Temple's bound for H₄³⁺ as a piece of the square lattice

Nuclei 1–4, each of charge 1, are fixed in the xy plane at (0,0), (1,0), (1,1) and (2,1), in units of 2.5. An electron in ℝ³, at distances r₁, …, r₄ from them, has H = −½Δ − 1/r₁ − 1/r₂ − 1/r₃ − 1/r₄ in atomic units. We enclose its ground energy E from a trial function's mean ⟨H⟩ and variance σ².

Bounds are rounded outwards (lower ones down, upper ones up), and gaps come from the printed numbers. Each basis's ⟨H⟩ and Eckart's numerator are rounded up, and ρ and Eckart's denominator down.

The point group C₂h makes the sites within {1,4} and {2,3} equivalent. The distances, which the sums use unrounded, are
site | to 1 | to 2 | to 3 | to 4 | others' charge/distance, summed | ⟨H⟩ in its 1s orbital
1 | 0 | 2.5 | 3.54 | 5.59 | 0.862 | −1.35
2 | 2.5 | 0 | 2.5 | 3.54 | 1.08 | −1.56

The ground state has no node, so the group leaves it unchanged, and all trial functions below are invariant too. If ρ is at most the next level of that symmetry, then ⟨(H−E)(H−ρ)⟩ ≥ 0, so E ≥ ⟨H⟩ − σ²/(ρ − ⟨H⟩) once ⟨H⟩ < ρ. Birman–Schwinger with N Sturmian shells on each of the 4 sites and a bounded tail certifies these floors under the first three such levels:
N | lowest | second | third | time
2 | −2.12 | −1.97 | −1.29 | 20 ms
4 | −1.77 | −1.37 | −0.861 | 10 ms
6 | −1.74 | −1.25 | −0.817 | 30 ms
8 | −1.73 | −1.23 | −0.812 | 80 ms
12 | −1.72 | −1.21 | −0.810 | 0.6 s
15 | −1.719 | −1.204 | −0.8093 | 2.6 s
So take ρ = −1.21.

As a first trial function u, add up
4e^(−0.5rᵢ²) + 2e^(−3rᵢ²) for i = 1,4;
e^(−0.1rᵢ²) + 10e^(−0.5rᵢ²) + 6e^(−3rᵢ²) for i = 2,3.
With T = −½Δ and V = T − H, normalized u has ⟨T⟩ = 0.481, ⟨V⟩ = 2.162, ‖Tu‖² = 0.838, 2⟨Tu,Vu⟩ = 3.342 and ⟨V²⟩ = 5.625. So ⟨H⟩ is in [−1.682, −1.681] and σ² = ‖Hu‖² − ⟨H⟩² ≈ 0.838 − 3.342 + 5.625 − 2.826, from unrounded integrals, is at most 0.296, which gives E ≥ −1.682 − 0.296/0.471 ≥ −2.32.

Now give each site Gaussians with exponents 0.025×2.5ʲ, j = 0–31 for s, 1–10 for p, 1–6 for d and 2–4 for f, and keep their combinations of that symmetry; the interval integrals take 2.8 s. Temple uses the Ritz vector, and Lehmann's bound is Temple's maximized over the basis, which grows in j or in angular momentum, whichever gives the smaller σ². The split is the percentage of σ² within 0.12 of a site, from 0.12 to 1.2, and beyond 1.2 (uncertified).
basis | size | ⟨H⟩ | σ² ≤ | split | Temple | Lehmann | its gap/(−E)
s, j≤3 | 8 | −1.646 | 0.354 | 36/52/12 | −2.46 | −2.33 | 40%
s, j≤6 | 14 | −1.691 | 0.240 | 76/17/7 | −2.19 | −2.09 | 23%
s, j≤10 | 22 | −1.693 | 0.0749 | 56/21/23 | −1.85 | −1.84 | 8.6%
s, j≤15 | 32 | −1.6933 | 0.0377 | 13/41/46 | −1.772 | −1.764 | 4.1%
sp, j≤15 | 72 | −1.7163 | 0.00624 | 66/15/19 | −1.729 | −1.729 | 0.74%
sp, j≤20 | 82 | −1.71639 | 0.00259 | 18/36/46 | −1.7216 | −1.7211 | 0.27%
spd, j≤20 | 118 | −1.71701 | 0.000602 | 69/13/18 | −1.7182 | −1.7182 | 0.069%
spd, j≤25 | 128 | −1.717011 | 0.000231 | 20/35/45 | −1.71747 | −1.71741 | 0.023%
spdf, j≤25 | 152 | −1.717039 | 7.05×10⁻⁵ | 62/17/21 | −1.71718 | −1.71717 | 0.0076%
spdf, j≤31 | 164 | −1.7170398 | 3.07×10⁻⁵ | 14/38/48 | −1.717101 | −1.717086 | 0.0027%
In the last row Temple's bound is 3.07×10⁻⁵/0.507 ≈ 6.1×10⁻⁵ under ⟨H⟩, and beats the Sturmian floor −1.719.

Raising the top exponent from 6.1 to 238 divides σ² by 3.2 and lifts Temple's bound by 0.34, while the unrounded ⟨H⟩ moves by 0.002. A missing cusp costs variance in proportion to (charge × ψ)² at the site. The best ψ has |ψ| = 0.15 at {1,4} and |ψ| = 0.39 at {2,3}, which, counting every site, predicts shares of 13% and 87%; within 0.12 of the sites, the row s, j≤6 has 13% and 87%.

Leaving out some of the 164 functions moves the two unrounded bounds as follows:
left out | ⟨H⟩ rises by | Lehmann falls by
j>10 | 6.2×10⁻⁶ | 0.071
exponents up to 0.0625 | 1.1×10⁻⁶ | 2.6×10⁻⁶
p | 0.0015 | 0.0097
d | 0.00038 | 0.0022
f | 2.8×10⁻⁵ | 0.00025
those on {1,4} | 0.0082 | 0.0045
those on {2,3} | 0.075 | 0.050

The second level's floor from N = 2, −1.97, is under E itself and can't serve as ρ. With ρ = −1.37 from N = 4, Temple's last gap would be 8.8×10⁻⁵ in place of 6.1×10⁻⁵. Ignoring symmetry, ρ couldn't exceed the first excited level, about −1.446 (uncertified), which would widen the gap at least 1.8-fold. Lehmann's method with two levels under ρ = −0.81 gives E ≥ −1.717066. Its floor for the second level of this symmetry, with the second Ritz value, puts that level in [−1.199919, −1.199888], which is [0.517120, 0.517178] above E. By Eckart's inequality, at most (⟨H⟩ − E)/(ρ − E) ≤ 2.7×10⁻⁵/0.507 ≤ 5.4×10⁻⁵ of the last Ritz vector's squared norm lies outside the true state. Altogether −1.717066 ≤ E ≤ −1.7170398.